Bounds on the lowest ²B₂ and ⁴B₂ levels of He₂H₂³⁺ (R × 2R rectangle, R = 1.5 bohr)

Three electrons move in the continuum around fixed nuclei: He(1), H(1), H(2) and He(2) go round a rectangle, whose side He(1)–H(1) is R and whose side H(1)–H(2) is 2R, where R = 1.5. In atomic units Ĥ = h₁ + h₂ + h₃ + 1/r₁₂ + 1/r₁₃ + 1/r₂₃, with h = −∇²/2 − 2/r_He(1) − 1/r_H(1) − 1/r_H(2) − 2/r_He(2). Energies omit the nuclear repulsion, 2·2/1.5 + 1/3 + 4/3 + 2·2/3.354 ≈ 5.526. The point group is C2v, with He(1) at (0, −1.50, −0.50), H(1) at (0, −1.50, 1.00), H(2) at (0, 1.50, 1.00) and He(2) at (0, 1.50, −0.50). In each of the sectors ²B₂ (transforming like y) and ⁴B₂, the levels are E₀ ≤ E₁ ≤ …, with each multiplet counted once. Enclose E₀.

Bounds are rounded outwards (lower ones and ρ down, upper ones up). Percentage gaps come from the printed numbers.

The simplest bound unites the centres. With the hydrogen-like g_A = −∇²/2 − 6/r_A, h = (1/3)g_He(1) + (1/6)g_H(1) + (1/6)g_H(2) + (1/3)g_He(2), so dropping the repulsion and filling each g's shells gives at least −40.5 for doublets (1s² 2s) and −27 for quartets (1s 2s 2p). The states of h below −1.05 are counted by the eigenvalues above 1 of its Birman–Schwinger kernel. Expanding that in 1540 Sturmians, with a bound on the rest, shows that eigenvalue number 21 is at most 0.964, so there are only 20: 8×a₁ + 6×b₂ + 4×b₁ + 2×a₂. Gaussian orbitals |i⟩ approximate those, and a₂ + a₁ + b₂ + b₁ more allow for correlation. Bounds on their residuals prove h ≥ Σ eᵢ|i⟩⟨i| − 1.05(1 − P), where P projects on all 24. These are the main ones used below, with their radius about the centre of charge, their mean inverse distance from each kind of centre (which shows where they sit) and their e:

orbital | √⟨r²⟩ | ⟨1/r_He(1)⟩ | ⟨1/r_H(1)⟩ | e
1a₁ | 1.68 | 1.11 | 0.53 | −3.718
1b₂ | 1.75 | 1.17 | 0.53 | −3.631
2a₁ | 1.90 | 0.59 | 0.72 | −2.443
2b₂ | 2.14 | 0.56 | 0.82 | −2.218
3a₁ | 1.9 | 0.60 | 0.50 | −2.107
1b₁ | 2.1 | 0.49 | 0.44 | −2.003
1a₂ | 2.5 | 0.49 | 0.43 | −1.691
4a₁ | 2.9 | 0.46 | 0.36 | −1.673
5a₁ | 2.8 | 0.39 | 0.40 | −1.419

Without repulsion a configuration has its bare energy, the sum of its e. Bazley's projection restores part of the repulsion: by Cauchy–Schwarz, 1/r₁₂ is at least the operator that is (Q r₁₂ Q)⁻¹ on a set Q of orbital pairs and 0 elsewhere. One use of it is to split Ĥ into pairs, as half the sum of hᵢ + hⱼ + 2/rᵢⱼ. Each term is then above −6.670 (³B₂) as a triplet and −6.675 (¹A₁) as a singlet. That gives (3/4)(−6.670 − 6.675) ≥ −10.009 for doublets, which have on average 3/2 pairs of each kind, and (3/2)(−6.670) ≥ −10.005 for quartets, whose three pairs are all triplets. With the three projected repulsions kept together, a state with an electron outside P is only known to lie above the other two electrons' bound plus that electron's −1.05. That is a ceiling on the bounds, at −7.018 − 1.05 = −8.068 for doublets and −7.007 − 1.05 = −8.057 for quartets. With all pairs in Q, the sectors with the lowest bounds are:

sector | lowest configuration | bare | configurations | E₀ ≥
²B₂ | (1a₁)² 1b₂ | −3.718 − 3.718 − 3.631 = −11.067 | 1187 | −9.420
²A₁ | 1a₁ (1b₂)² | −3.718 − 3.631 − 3.631 = −10.980 | 1197 | −9.319
²B₁ | (1a₁)² 1b₁ | −3.718 − 3.718 − 2.003 = −9.439 | 1113 | −8.162
²A₂ | 1a₁ 1b₂ 1b₁ | −3.718 − 3.631 − 2.003 = −9.352 | 1103 | −8.123
⁴B₂ | 1a₁ 1b₂ 2a₁ | −3.718 − 3.631 − 2.443 = −9.792 | 513 | −8.586
⁴A₁ | 1a₁ 1b₂ 2b₂ | −3.718 − 3.631 − 2.218 = −9.567 | 495 | −8.385
⁴A₂ | 1a₁ 1b₂ 1b₁ | −3.718 − 3.631 − 2.003 = −9.352 | 517 | −8.163
⁴B₁ | 1a₁ 1b₂ 1a₂ | −3.718 − 3.631 − 1.691 = −9.040 | 499 | ceiling

The next bare energies in ²B₂ are 1a₁ 1b₂ 2a₁ at −9.792, (1a₁)² 2b₂ at −9.654 and (1b₂)² 2b₂ at −9.480. The next bare energies in ⁴B₂ are 1a₁ 1b₂ 3a₁ at −9.456, 1a₁ 1b₂ 4a₁ at −9.022 and 1a₁ 1b₂ 5a₁ at −8.768. With Q limited to pairs of the lowest orbitals (85 s in all), the ceiling and the first two levels' bounds are:

orbitals | ²B₂ ceiling | E₀ ≥ | E₁ ≥ | ⁴B₂ ceiling | E₀ ≥ | E₁ ≥
2 | −8.081 | −9.507 | −9.464 | −8.070 | −9.464 | −9.128
3 | −8.080 | −9.499 | −9.249 | −8.070 | −9.128 | −8.694
4 | −8.080 | −9.491 | −9.127 | −8.069 | −9.127 | −8.693
6 | −8.074 | −9.473 | −8.687 | −8.063 | −8.687 | −8.613
9 | −8.071 | −9.455 | −8.524 | −8.060 | −8.604 | −8.430
13 | −8.071 | −9.447 | −8.517 | −8.060 | −8.598 | −8.250
20 | −8.070 | −9.441 | −8.508 | −8.059 | −8.592 | −8.191
22 | −8.069 | −9.430 | −8.506 | −8.058 | −8.589 | −8.189
24 | −8.068 | −9.420 | −8.502 | −8.057 | −8.586 | −8.171

For a normalized ψ of K symmetrized correlated Gaussians, λ = ⟨Ĥ⟩ is an upper bound and r = (Ĥ − λ)ψ is the residual. If λ < ρ ≤ E₁, then (Ĥ − E₀)(Ĥ − ρ) ≥ 0, which gives Temple's E₀ ≥ λ − ‖r‖²/(ρ − λ). Even with half its kinetic energy, h is certified to stay above −6.8. So with T the electrons' kinetic energy and any s > 0, Ĥ + c ≥ (T + s)/2 for c = 20.4 + s/2. Dividing the product by Ĥ + c discounts the residual's short wavelengths, and gives the weighted bound E₀ ≥ λ − μ(ρ + c)/(ρ − λ) for a certified μ ≥ 2⟨r|(T + s)⁻¹|r⟩. Both norms are rounded up far enough to cover the rounding of λ.

²B₂ has ρ = −8.502, s = 5 and c = 22.9:

K | λ | ‖r‖² | μ | Temple's bound | weighted bound | seconds
4 | −9.165 | 8.83 | 0.197 | −22.5 | −13.444 | 0.1
8 | −9.248 | 6.82 | 0.0942 | −18.40 | −11.067 | 0.3
16 | −9.291 | 4.76 | 0.0353 | −15.33 | −9.936 | 0.9
32 | −9.306 | 2.78 | 0.0125 | −12.77 | −9.530 | 2.7
64 | −9.3110 | 1.60 | 0.00347 | −11.29 | −9.3728 | 10
128 | −9.3125 | 0.935 | 0.000954 | −10.47 | −9.3295 | 42
256 | −9.31289 | 0.471 | 0.000211 | −9.894 | −9.31664 | 200

In the last row ρ − λ = 0.81089, so the weighted bound subtracts 0.000211·14.398/0.81089 ≤ 0.00375.

⁴B₂ has ρ = −8.171, s = 5 and c = 22.9:

K | λ | ‖r‖² | μ | Temple's bound | weighted bound | seconds
4 | −8.401 | 6.37 | 0.132 | −36.1 | −16.855 | 0.1
8 | −8.483 | 6.53 | 0.0985 | −29.5 | −13.134 | 0.3
16 | −8.527 | 4.06 | 0.0356 | −20.0 | −10.000 | 0.9
32 | −8.544 | 2.40 | 0.0132 | −14.98 | −9.066 | 3.0
64 | −8.550 | 1.63 | 0.00382 | −12.86 | −8.699 | 12
128 | −8.5518 | 0.815 | 0.000958 | −10.70 | −8.5889 | 45
256 | −8.55225 | 0.454 | 0.000223 | −9.75 | −8.56087 | 210

In the last row ρ − λ = 0.38125, so the weighted bound subtracts 0.000223·14.729/0.38125 ≤ 0.00862.

Here are the lower bounds together. In brackets is each one's gap to the best upper bound, relative to the ionization energy (the ion's ground energy, from a separate trial function, less this level's upper bound: −7.011 + 9.312 = 2.301 for ²B₂) and the mean electron repulsion (1.190 for ⁴B₂).

method | ²B₂ | ⁴B₂
united centres | −40.5 (1355%) | −27 (1550%)
bare | −11.067 (76%) | −9.792 (104%)
pairs | −10.009 (30%) | −10.005 (122%)
Bazley, 24 orbitals | −9.420 (4.7%) | −8.586 (2.8%)
Temple | −9.894 (25%) | −9.75 (101%)
weighted | −9.31664 (0.16%) | −8.56087 (0.72%)
E₀ ∈ | [−9.31664, −9.31289] | [−8.56087, −8.55225]

⁴B₂ − ²B₂ is in [0.75202, 0.76439], and the first row whose bound on ⁴B₂ proves that order is "Bazley, 24 orbitals". Adding at least 5.525 for the centres puts ²B₂ above −3.792, at least 1.055 above separated ground-state He + He⁺ + H⁺ + H⁺ (at most −(2 − 5/16)² − 2 ≤ −4.847, by a screened 1s² trial function). Adding at least 5.525 for the centres puts ⁴B₂ above −3.036, at least 1.464 above separated ground-state He⁺ + He⁺ + H + H⁺ (−2 − 2 − 1/2 = −4.5). With only ²A₁ ≥ −9.319 from Bazley's projection, this does not prove ²B₂ to be the lowest doublet. The lowest quartet is ⁴B₂, as the same methods give ⁴A₁ ≥ −8.385, ⁴A₂ ≥ −8.163 and at least −8.057 in every other sector. The last trial functions have these means, which are not bounds (Σ runs over the electrons or their pairs, and equivalent centres are averaged):

state | kinetic energy | r₁₂ | Σ1/rᵢⱼ | Σ1/r_He(1) | Σ1/r_H(1)
²B₂ | 4.794 | 2.55 | 1.607 | 3.113 | 1.632
⁴B₂ | 4.964 | 2.86 | 1.190 | 2.801 | 1.751